Relaxation rate of a birth–death process with inflow

A count n = 0, 1, 2, … rises by one at rate b(n) = 16 (inflow) and falls by one at rate d(n) = 0.25n + 0.1n(n − 1) (decay + pairwise competition). Bound the generator's gap Δ, with no cut-off on n.

Bounds are rounded outwards (lower ones down, upper ones up), and the constant B in Hardy's inequality is rounded up. Percentages come from the printed bounds.

For any observable f, the differences f(n+1) − f(n) decay under a tridiagonal matrix whose row n is −d(n), a(n) = b(n) + d(n+1), −b(n+1). Constants drop out, so its lowest level is Δ. A positive trial vector with successive ratios v(n) gives Chen's Barta-type bound Δ ≥ inf κ(n), κ = a(n) − d(n)/v(n−1) − b(n+1)v(n).
With v = 1, κ = 0.2n + 0.25, and runs 0.25, 0.45, 0.65, 0.85, 1.05, 1.25, …. Its least value is at n = 0, so Δ ≥ 1/4.

From π(n+1)/π(n) = b(n)/d(n+1), the equilibrium π runs 4.6×10⁻⁹, 2.9×10⁻⁷, 6.7×10⁻⁶, 0.000079, 0.00058, 0.0028, 0.010, 0.027, 0.057, 0.097, 0.135, 0.157, 0.155, 0.131, 0.097, 0.063, 0.036, 0.018, 0.0083, 0.0034, …, with median 12. Hardy's inequality gives Δ ≥ 1/(4B), where B is the largest product of a tail's probability and the resistance Σ1/(πb) between it and the median. From the unrounded π, the largest on each side are 0.1949 × 1.508 for n ≤ 9 and 0.2272 × 0.8790 for n ≥ 14. So Δ ≥ 1/(4 × 0.294) ≥ 0.850.

To force κ ≥ x, take p(n) = b(n+1)v(n) from the pivots p(n) = a(n) − x − b(n)d(n)/p(n−1):
n | b | d | a | p at x = 2.48, rounded down | at 2.49, up
0 | 16 | 0 | 16.25 | 13.77 | 13.76
1 | 16 | 0.25 | 16.7 | 13.929 | 13.92
2 | 16 | 0.7 | 17.35 | 14.065 | 14.056
3 | 16 | 1.35 | 18.2 | 14.184 | 14.174
4 | 16 | 2.2 | 19.25 | 14.288 | 14.277
5 | 16 | 3.25 | 20.5 | 14.38 | 14.368
6 | 16 | 4.5 | 21.95 | 14.463 | 14.449
7 | 16 | 5.95 | 23.6 | 14.537 | 14.522
8 | 16 | 7.6 | 25.45 | 14.605 | 14.587
9 | 16 | 9.45 | 27.5 | 14.667 | 14.645
10 | 16 | 11.5 | 29.75 | 14.724 | 14.696
11 | 16 | 13.75 | 32.2 | 14.778 | 14.74
12 | 16 | 16.2 | 34.85 | 14.83 | 14.776
13 | 16 | 18.85 | 37.7 | 14.882 | 14.799
14 | 16 | 21.7 | 40.75 | 14.939 | 14.799
15 | 16 | 24.75 | 44 | 15.012 | 14.752
16 | 16 | 28 | 47.45 | 15.127 | 14.592
17 | 16 | 31.45 | 51.1 | 15.354 | 14.126
18 | 16 | 35.1 | 54.95 | 15.893 | 12.704
19 | 16 | 38.95 | 59 | 17.307 | 7.4546
20 | 16 | 43 | 63.25 | – | −31.532
As p(19) ≥ b(20), continue with v = 1. Then κ(20 + j) − 2.48 ≥ 0.2j + 1.77 ≥ 0, so Δ ≥ 2.48. The pivot −31.532 shows that a finite block has a level at or below 2.49, so Δ ≤ 2.49.

The same two tests, with x optimized:
pivots kept | tail v | Δ ≥ | Δ ≤ | width over the best upper bound | seconds
4 | 1 | 0.832 | 11.6 | 434% | 0.02
7 | 1 | 1.38 | 7.83 | 260% | 0.02
11 | 1 | 2.02 | 4.48 | 99% | 0.02
14 | 1 | 2.34 | 3.15 | 33% | 0.02
18 | 1 | 2.4751 | 2.544 | 2.8% | 0.03
21 | 1 | 2.48292 | 2.4869 | 0.16% | 0.03
25 | 1 | 2.48326 | 2.48329 | 0.0012% | 0.03

So 2.48326 ≤ Δ ≤ 2.48329, a width of 0.0012% of the upper bound. Hardy reaches 34% of that bound, and v = 1 reaches 10%. The test function n has ⟨b⟩/Var n ≈ 16.0/6.31, about 1.02 times that bound (uncertified).